The ground-state spin of spins 1 and 2 on a triangular orthobicupola

Sites 1…6 have spin s = 1; sites 7…12 have spin s = 2. H = Σ J Sᵢ·Sⱼ over 24 bonds:
J = 4 on 1–2, 1–6, 2–3, 3–4, 4–5, 5–6
J = 1 on 1–7, 1–10, 2–7, 2–10, 3–8, 3–11, 4–8, 4–11, 5–9, 5–12, 6–9, 6–12, 7–8, 7–9, 8–9, 10–11, 10–12, 11–12
Without diagonalizing, which total spin from 0 to 18 has the least energy E(S)? M is the total Sᶻ.

Bounds are rounded outwards (lower ones down, upper ones up). Differences and the percentage come from the printed bounds.

Lieb–Mattis fails on the loop 1–2–7–1, with its 3 antiferromagnetic bonds. A best collinear state turns 2, 4, 6, 7, 10 down and frustrates 2–7, 2–10, 3–8, 3–11, 5–9, 5–12, 8–9, 11–12, for an energy −72 + 2×20 = −32 and |M| = 4. Others tie with it at |M| = 0.

S(A) sums the spins on the sites A, and a ⊗ b → c gives the sizes of two spins and of their sum. In a coupled state Sᵢ acts as gᵢS(A) (projection theorem), with g = 1 at first. Joining A to B adds the energy K times the product S(A)·S(B), where K = Σ J gᵢgⱼ over the bonds between them:
  Align S(1,3) to 2: g = 1/2.
  Align S(4,6) to 2: g = 1/2.
  S₈ with S₉, 2 ⊗ 2 → 2: product (6 − 6 − 6)/2 = −3, K = 1, energy −3; g scales by 1/2 and 1/2.
  S(4,6) with S₅, 2 ⊗ 1 → 1: product (2 − 6 − 2)/2 = −3, K = 2×4×(1/2) = 4, energy −12; g scales by (6 − 3)/2 = 3/2 and −1/2.
  S₁₁ with S₁₂, 2 ⊗ 2 → 2: product (6 − 6 − 6)/2 = −3, K = 1, energy −3; g scales by 1/2 and 1/2.
  S₇ with S(8,9), 2 ⊗ 2 → 0: product (0 − 6 − 6)/2 = −6, K = 2×1×(1/2) = 1, energy −6.
  S(1,3) with S(4,5,6), 2 ⊗ 1 → 1: product (2 − 6 − 2)/2 = −3, K = 2×4×(1/2)×(3/4) = 3, energy −9; g scales by (6 − 3)/2 = 3/2 and −1/2.
  S(1,3,4,5,6) with S₂, 1 ⊗ 1 → 0: product (0 − 2 − 2)/2 = −2, K = 2×4×(3/4) = 6, energy −12.
  S₁₀ with S(11,12), 2 ⊗ 2 → 0: product (0 − 6 − 6)/2 = −6, K = 2×1×(1/2) = 1, energy −6.
So min E ≤ −2×3 − 2×12 − 2×6 − 9 = −51, with S = 0. A matrix-product state certifies E(0) ≤ −55.358. Any sector with a lower bound above that is out.

Split H − 6M into solvable pieces, whose minima add up to a lower bound. M′ is a piece's own M:
  2 S₁·S₆ − 2M′ is least at 1 ⊗ 1 → 0: 2×(−2) − 2×0 = −4; likewise S₂·S₃ and S₄·S₅
  S₁·S(2,6) is least at 1 ⊗ 2 → 1: −3; likewise S₂·S(1,3), S₃·S(2,4), S₄·S(3,5), S₅·S(4,6) and S₆·S(1,5)
  0.5 S(1,2,7)² − 2M′ is least at spin 1: 0.5×2 − 2×1 = −1; likewise S(1,2,10)², S(3,4,8)², S(3,4,11)², S(5,6,9)² and S(5,6,12)²
  0.5 S(7,8,9)² − 4M′ is least at spin 3: 0.5×12 − 4×3 = −6; likewise S(10,11,12)²
Bonds in several pieces get their full J: 4×1 = 4 on 1–2; 2 + 2×1 = 4 on 1–6 (and bonds equivalent by symmetry). The pieces' fields total 3×2 = 6 on 1…6; 4 + 2 = 6 on 7…12. Subtract the squares' s(s+1) terms, 48. The sum is −3×4 − 6×3 − 6×1 − 2×6 − 48 = −96, so at M = S, E(S) ≥ −96 + 6S. That reaches −55.358 at S ≈ 6.77, and excludes S ≥ 7.

A moment bound minimizes ⟨H⟩ requiring only ⟨O†O⟩ ≥ 0 for spin polynomials O of a given degree (at degree 3, scalars and vectors on connected sites), and that S² acts as S(S+1) in the moments used. Optimality adds two facts about a sector's lowest state: ⟨[H, Sᵢ·Sⱼ×Sₖ]⟩ = 0, and ⟨[O, [H, O]]⟩ ≥ 0 for O = Σ c Sᵢ·Sⱼ. Certified bounds on E(S) (costs are for S = 0), with a dash where one wasn't run:
S | multiplets | degree 1 (10 moments, <0.1 s) ≥ | degree 2 (236, 0.2 s) ≥ | + optimality (236, 0.3 s) ≥ | + degree 3 (1753, 4 s) ≥ | trial ≤
0 | 32,065 | −75.001 | −57.498 | −57.244 | −56.093 | −55.358
1 | 91,005 | −74.441 | −56.952 | −56.712 | −55.648 | −54.677
2 | 135,695 | −73.323 | −55.839 | −55.609 | −54.607 | –
3 | 160,585 | −71.646 | −54.150 | – | – | –
4 | 164,685 | −69.409 | −51.865 | – | – | –
5 | 151,215 | −66.613 | −48.993 | – | – | –
6 | 126,141 | −63.259 | −45.546 | – | – | –
The spins not listed are already excluded.

Degree 1 removes none; degree 2 removes S = 3 to 6; optimality removes none; degree 3 removes S = 2. E(0) is enclosed to 0.735 (1.3% of 55.358). The bounds don't decide between S = 0 and 1. The trial energy for S = 1 is 0.681 above that for 0, and E(1) is enclosed to 0.971.

Uncertified, symmetrized ⟨Sᵢ·Sⱼ⟩ at S = 0 in the last relaxation (trial state in brackets), for one bond of each symmetry class: −0.92 (−0.95) on 1–2, −1.50 (−1.52) on 1–6, −0.83 (−0.72) on 1–7, −2.84 (−2.86) on 7–8.